Quantum free energy of scalar vibrations on the dual bow-tie lattice at T = 1/8

The infinite dual bow-tie lattice has sites A, B and C in each cell (r₁,r₂). The bonds are A–B, A–B(1,0), A–C(0,−1), B–C, B–C(−1,0) and their translates, where a bare letter means cell 0. Each site has one displacement u, with mass 2 on A, C and 1 on B and a pinning energy (1/2)u². Bonds have energy ½κ(u − u′)², with κ = 1 on every bond. With ħ and Boltzmann's constant 1, bound W, the excess of the quantum over the classical free energy per mode.

Bounds are rounded outwards (lower ones down, upper ones up), and the gaps between them come from the printed numbers. The factor by which the site weights grow is rounded up to a multiple of 1/2.

W is the mean of g = T ln(sinh y/y), y = 4√x, over the eigenvalues x = ω² of D, the matrix of force constants with each row divided by the mass of its site. As a sum of T ln(1 + x/ν²) over Matsubara frequencies ν, g(x) has derivatives of alternating sign. The absolute entries of D map the site weights (1, 3, 1) to (11/2, 19, 11/2), at most 13/2 times as much, so x ≤ 13/2, and pinning gives x ≥ 1/2.

Each of the two sites A and C has one spring to mass 2 and two springs to mass 1, so Dᵢᵢ = 2 and (D²)ᵢᵢ = 2² + 1/4 + 2×1/2 = 21/4.
Site B has four springs to mass 2, so Dᵢᵢ = 5 and (D²)ᵢᵢ = 5² + 4×1/2 = 27.

For k = 0, 1, …, the moments mₖ = ⟨xᵏ⟩ begin 1, 3, 25/2, 62, 7961/24, 21991/12, 328827/32, 2788069/48. The means of (13/2 − x)xᵏ begin 7/2, 7, 77/4, 1711/24, 15529/48, 157051/96. Those of (x − 1/2)xᵏ begin 5/2, 11, 223/4, 7217/24, 80003/48, 898517/96, and with both factors 21/4, 63/4, 185/3, 2303/8.

A Gauss, Radau or Lobatto rule replaces the spectrum by a few weighted nodes with the same moments up to order K, fixing none, one or both ends of x's range as nodes. The others are the roots of a polynomial that is orthogonal under the weight which vanishes at those ends. The rule integrates a Hermite interpolant of g, whose remainder has one sign, so rules with a node at 1/2 give lower bounds and the others upper bounds.
K = 1: Lobatto gives (7/12) g(1/2) + (5/12) g(13/2) ≈ 0.0796 + 0.3741, so W ≥ 0.453.
   Gauss gives g(3), so W ≤ 0.538.
K = 2: Radau gives (14/39) g(1/2) + (25/39) g(22/5) ≈ 0.049 + 0.446, so W ≥ 0.495.
   Radau gives (7/9) g(2) + (2/9) g(13/2) ≈ 0.314 + 0.200, so W ≤ 0.514.
K = 3: Lobatto gives (7/30) g(1/2) + (3/5) g(3) + (1/6) g(13/2) ≈ 0.03185 + 0.32246 + 0.14964, so W ≥ 0.5039.
   Gauss, from the roots of 2x² − 14x + 17, gives 0.6291 g((7 − √15)/2) + 0.3709 g((7 + √15)/2) ≈ 0.21222 + 0.29674, so W ≤ 0.5090.
K = 4: Radau, from the roots of 882x² − 6649x + 9587, gives (665/6483) g(1/2) + 0.567468 g(1.9423) + 0.329956 g(5.5962) ≈ 0.01400 + 0.22438 + 0.26900, so W ≥ 0.5073.
   Radau, from the roots of 126x² − 787x + 881, gives 0.582041 g(1.46134) + 0.33072 g(4.7847) + (95/1089) g(13/2) ≈ 0.18671 + 0.24339 + 0.07832, so W ≤ 0.5085.
K = 5: Lobatto, from the roots of 21798x² − 155547x + 210601, gives 0.081824 g(1/2) + 0.56385 g(1.8162) + 0.3118305 g(5.319651) + 0.042491 g(13/2) ≈ 0.011170 + 0.212348 + 0.245980 + 0.038150, so W ≥ 0.50764.
   Gauss, from the roots of 7980x³ − 75852x² + 198749x − 142857, gives 0.3932 g(1.196) + 0.300540 g(2.64035) + 0.306269 g(5.66889) ≈ 0.108394 + 0.147819 + 0.251785, so W ≤ 0.50800.
K = 6: Radau, from the roots of 184344x³ − 2013606x² + 6561585x − 6141071, gives 0.05899 g(1/2) + 0.5175 g(1.628) + 0.13699 g(3.5806) + 0.286555 g(5.71438) ≈ 0.00805 + 0.17987 + 0.08308 + 0.23680, so W ≥ 0.50780.
   Radau, from the roots of 203658x³ − 1805139x² + 4256028x − 2732111, gives 0.296498 g(1.06579) + 0.37649 g(2.2820) + 0.305569 g(5.51576) + 0.021445 g(13/2) ≈ 0.074789 + 0.167093 + 0.246786 + 0.019254, so W ≤ 0.50793.

Gaps are relative to the last row's midpoint, W ≈ 0.508, and K = 9 is skipped.
K | W ≥ | W ≤ | gap/W
6 | 0.50780 | 0.50793 | 0.026%
7 | 0.507859 | 0.507900 | 0.0081%
8 | 0.507882 | 0.507895 | 0.0026%
10 | 0.5078858 | 0.5078873 | 0.00030%
11 | 0.50788659 | 0.50788704 | 8.9×10⁻⁵%
These rules and 20 exact moments took 0.07 s. The Wigner–Kirkwood series begins 1 − 20/9 + 31744/2835 − 1019008/14175 ≈ −61.91, with growing terms. Over a range of T, K = 8 gives:
T | W ≥ | W ≤
1/2 | 0.223160 | 0.223161
1/4 | 0.364137 | 0.364138
1/8 | 0.507882 | 0.507895
1/16 | 0.622335 | 0.622375
1/32 | 0.701215 | 0.701270

The derivatives of √x and ln x alternate too, so the K = 11 rules put the zero-point energy per mode at 0.8234445 ≤ ⟨ω⟩/2 ≤ 0.8234499. Applied to T ln(2 sinh y), which includes the classical T ln(ω/T), they give the whole free energy per mode, 0.8234302 ≤ f ≤ 0.8234365.